The quadrupole moment Θ_zz of H₃SiI from density matrices under an energy cap

H₃SiI has Si–I in that order along the threefold axis z, and one H in the yz plane. It has Si–H = 1.49 Å, Si–I = 2.47 Å and ∠HSiI = 109°. Ĥ is the Coulomb Hamiltonian of 6 electrons (36 more are frozen) in 8 orbitals: 9a₁² 6e⁴ of Hartree–Fock (RHF) in def2-TZVP (whose core potential replaces a further 28 electrons, not counted in the labels), and the span of their 5 most occupied MP2 natural virtuals. Its rounded integrals define a finite-basis problem, not the continuum one. Energies are in mEh, with totals counted from E(RHF) = −587.385 Eh. The Fock levels are 9a₁ −447, 6e −376, 10a₁ 257, 7e 387 and 8e 468. Percentages are uncertified weights of vectors in excitations i → a of the RHF determinant (only the largest are listed).

ψ is the lowest of 606 ¹A′ states (in Cs), and A is the quadrupole moment Θ_zz, ½Σq(3z² − r²) over all charges q, about the centre of nuclear charge (in ea₀²). Operators are projected on these states. Enclose ⟨A⟩ in ψ by semidefinite programs over the 583 elements of the one- and two-electron density matrices, given the electron number N, the spin S and an upper bound U on the energy. Bounds are rounded outwards. Widths are taken from the printed bounds; other table entries, intermediate steps and diagnostics use unrounded values.

The one-electron matrix of A has the rounded eigenvalues −6.78, −4.73, −3.36 (×2), 0.09 (×2), 0.94 (×2), and the nuclei and frozen electrons add 20.46. Filling the unrounded ones from either end with 3 pairs gives A₋ = −9.3 ≤ A ≤ A₊ = 24.5. Shell by shell, RHF gives 20.458 (nuclei and frozen electrons) − 2×6.777 (9a₁) − 4×0.893 (6e) ≈ 3.33. Every state has ⟨O†O⟩ ≥ 0 for O ~ aa (D), a†a† (Q) and a†a (G), and ⟨O†O + OO†⟩ ≥ 0 for aaa (T1) and a†aa (T2). For O ~ a†a that keep its spin and spatial symmetry, the eigenstate ψ also obeys 13 Brillouin equations ⟨[Ĥ, O]⟩ = 0 (B) and, being the lowest, stability, ⟨[O†, [Ĥ, O]]⟩ ≥ 0 (St). So ⟨A⟩ lies between the extremes of A over all density matrices that pass these tests and have ⟨Ĥ⟩ ≤ U; no gap is needed. With U = −67.46, from full CI, verified dual solutions give these intervals, whose widths are in units of 0.160, the distance from RHF's 3.334 to the uncertified true 3.494:
conditions | largest block | seconds | energy ≥ | ⟨A⟩ | width
D and occupations ≤ 2 | 21 | 0.45 | −411 | [−2.9, 13.0] | 99
DQ | 21 | 0.44 | −361 | [−0.2, 9.0] | 57
DQG | 34 | 0.95 | −76.5 | [2.7, 4.3] | 10
DQG + B | 34 | 0.89 | −76.5 | [3.32, 3.77] | 2.8
DQG + T1 + T2 | 260 | 31 | −67.68 | [3.38, 3.61] | 1.4
DQG + T1 + T2 + B | 260 | 29 | −67.68 | [3.469, 3.522] | 0.33

B removes 72% of the DQG width. It cannot raise the energy bound, since the relaxed set is closed under orbital rotations. T1 and T2 take the distance from that bound to U from 9.04 to 0.22, for which a square-root law predicts a width of 1.6×√(0.22/9.04) ≈ 0.25; it is 0.23. Keeping occupations between 0 and 2, DQG + B gives [3.04, 4.00] without D, [3.27, 3.81] without Q and [0.9, 8.5] without G.

On states of this N and S, with the squares O†O sorted by O's spin, the DQG certificates read, with rounded multipliers, A − 2.7 ⪰ 0.0420(U − Ĥ) + squares, whose mean in ψ includes 46% from singlet G, 23% from singlet D and 21% from triplet D; and 4.3 − A ⪰ 0.0378(U − Ĥ) + squares, whose mean in ψ includes 39% from singlet G, 28% from triplet D and 23% from singlet D. DQG's extreme one-electron density matrices (uncertified) differ most in:
element | of A | at the minimum | in ψ | at the maximum
6e–7e | 1.57 | −0.096 | 0.010 | 0.119
9a₁–10a₁ | 0.09 | 0.025 | −0.019 | −0.076
9a₁ | −6.78 | 1.969 | 1.967 | 1.949
7e (one orbital) | −2.35 | 0.025 | 0.018 | 0.031
The minimum has |⟨[Ĥ, O]⟩| = 150 for the rotation of 6e into 7e, and a violated doublet T2 condition, led by a†(9a₁) a(9a₁) a(6e). The maximum has |⟨[Ĥ, O]⟩| = 150 for the rotation of 6e into 7e, and a violated doublet T2 condition, led by a†(9a₁) a(6e) a(10a₁).

Looser caps give these intervals, beside the extremes over genuine states under the same cap:
cap U | all ¹A′ states (uncertified) | DQG | DQG + B | DQG + B + St
none | – | [−9.3, 24.5] | [−7.1, 22.9] | [−4.6, 16.1]
0 (RHF) | [1.4, 5.3] | [1.3, 5.6] | [2.5, 4.7] | [2.5, 4.7]
−65.3 (CISD) | [3.14, 3.84] | [2.7, 4.4] | [3.29, 3.81] | [3.29, 3.81]
−67.46 (full CI) | [3.473, 3.514] | [2.7, 4.3] | [3.32, 3.77] | [3.32, 3.77]

Under the RHF and CISD caps, DQG + B gives a narrower interval than perfect knowledge of which density matrices belong to states would. With no cap, B and St leave 61% of DQG's interval, and B alone 89%. The RHF value, 3.3345, is first excluded by DQG + T1 + T2, and DQG + T1 + T2 + B proves that correlation in this space raises ⟨A⟩ by 0.134 to 0.188 ea₀². ⟨A⟩ is positive, as DQG is the first to prove.